Sharing the kinetic energy among the terms of the potential 2√r + r⁴ in four dimensions

In the continuum in four dimensions, H = −∇² + V(r) (ħ = 1, mass ½), with V(r) = 2√r + r⁴. Bound the lowest level E for ℓ = 0, ℓ = 2 and ℓ = 4 by splitting H into two one-term problems. Errors, in brackets, are relative to the kinetic energy.

Bounds are rounded outwards (lower ones down, upper ones up), and the scaled levels ε are rounded down. Errors come from the printed numbers.

Give each term a share x of T = −∇². The lowest level of a sum is at least the sum of the lowest levels, which by scaling are 2^(4/5) x^(1/5) ε for 2√r and x^(2/3) ε for r⁴. Each ε is the level for coefficients of unit size. It depends on λ, where the centrifugal term is (λ² − ¼)/r². Validated node counts bound ε from below. The best shares make ⟨T⟩ equal in the pieces' own ground states. Next, λ²/r² can have its own shares y, so that a piece's kinetic part is proportional to x(−d²/dr² − 1/(4r²)) + yλ²/r², and its own λ is λ√(y/x). The best y make the pieces agree on ⟨1/r²⟩ too. Moments are uncertified, as is a piece's slack, which is its energy in the true state minus its lowest level. Errors are measured from the middle of the true level's interval.

For ℓ = 0, λ = 1, and the true level has 7.35501 < E < 7.35502, ⟨T⟩ ≈ 3.77 and ⟨1/r²⟩ ≈ 1.78. With ε = 2.08626 and 5.39422, equal shares give 3.162 + 3.398, or E ≥ 6.56 (21%), and ⟨T⟩ ≈ 1.26 and 4.53. Shares 0.128 and 0.872 give 2.4079 + 4.9235, or E ≥ 7.331 (0.64%), with ⟨T⟩ ≈ 3.76 and 3.76, and ⟨1/r²⟩ ≈ 2.08 and 1.73. With both kinds of share:
term | x | y | own λ | ε | level | ⟨1/r²⟩ | share of slack
2√r | 0.09 | 0.172 | 1.3824 | 2.25281 | 2.42324 | 1.78 | 91%
r⁴ | 0.91 | 0.828 | 0.95388 | 5.24188 | 4.92245 | 1.78 | 9%
This sums to E ≥ 7.3456 (0.25%), so y removes 61% of the error. The radial function exp(−½(r/b)²) has ⟨H⟩ ≈ 2/b² + 2.26601√b + 6b⁴. At b = 0.725 that is 3.8050 + 1.9294 + 1.6577, so E ≤ 7.393 (1.0%). The radial function exp(−½(r/b)^2.3) has ⟨H⟩ ≈ 2.567087/b² + 2.14347√b + 3.53996b⁴. At b = 0.825 that is 3.77166 + 1.94690 + 1.63989, so E ≤ 7.3585 (0.092%).

For ℓ = 2, λ = 3, and the true level has 15.13160 < E < 15.13161, ⟨T⟩ ≈ 8.76 and ⟨1/r²⟩ ≈ 0.700. With ε = 2.81186 and 12.8431, equal shares give 4.262 + 8.091, or E ≥ 12.35 (32%), and ⟨T⟩ ≈ 1.70 and 10.8. Shares 0.0647 and 0.9353 give 2.8314 + 12.2830, or E ≥ 15.114 (0.20%), with ⟨T⟩ ≈ 8.75 and 8.76, and ⟨1/r²⟩ ≈ 0.768 and 0.696. With both kinds of share:
term | x | y | own λ | ε | level | ⟨1/r²⟩
2√r | 0.036 | 0.0765 | 4.3732 | 3.18135 | 2.84902 | 0.700
r⁴ | 0.964 | 0.9235 | 2.9363 | 12.5837 | 12.27985 | 0.700
This sums to E ≥ 15.1288 (0.032%), so y removes 84% of the error. The radial function r² exp(−½(r/b)^2.4) has ⟨H⟩ ≈ 6.02906/b² + 2.5057368√b + 8.63882b⁴. At b = 0.83 that is 8.75172 + 2.28283 + 4.09984, so E ≤ 15.1344 (0.032%).

For ℓ = 4, λ = 5, and the true level has 24.07053 < E < 24.07054, ⟨T⟩ ≈ 14.6 and ⟨1/r²⟩ ≈ 0.472. With ε = 3.33036 and 21.59, equal shares give 5.05 + 13.60, or E ≥ 18.6 (37%), and ⟨T⟩ ≈ 2.02 and 18.1. Shares 0.0422 and 0.9578 give 3.0788 + 20.9782, or E ≥ 24.057 (0.093%), with ⟨T⟩ ≈ 14.6 and 14.6, and ⟨1/r²⟩ ≈ 0.503 and 0.471. With both kinds of share:
term | x | y | own λ | ε | level | ⟨1/r²⟩
2√r | 0.021 | 0.0474 | 7.5119 | 3.84631 | 3.09252 | 0.472
r⁴ | 0.979 | 0.9526 | 4.9321 | 21.2756 | 20.97669 | 0.472
This sums to E ≥ 24.0692 (0.0091%), so y removes 90% of the error. The radial function r⁴ exp(−½(r/b)^2.4) has ⟨H⟩ ≈ 9.5919808/b² + 2.75014275√b + 16.2097886b⁴. At b = 0.81 that is 14.619693 + 2.475128 + 6.977782, so E ≤ 24.0727 (0.015%).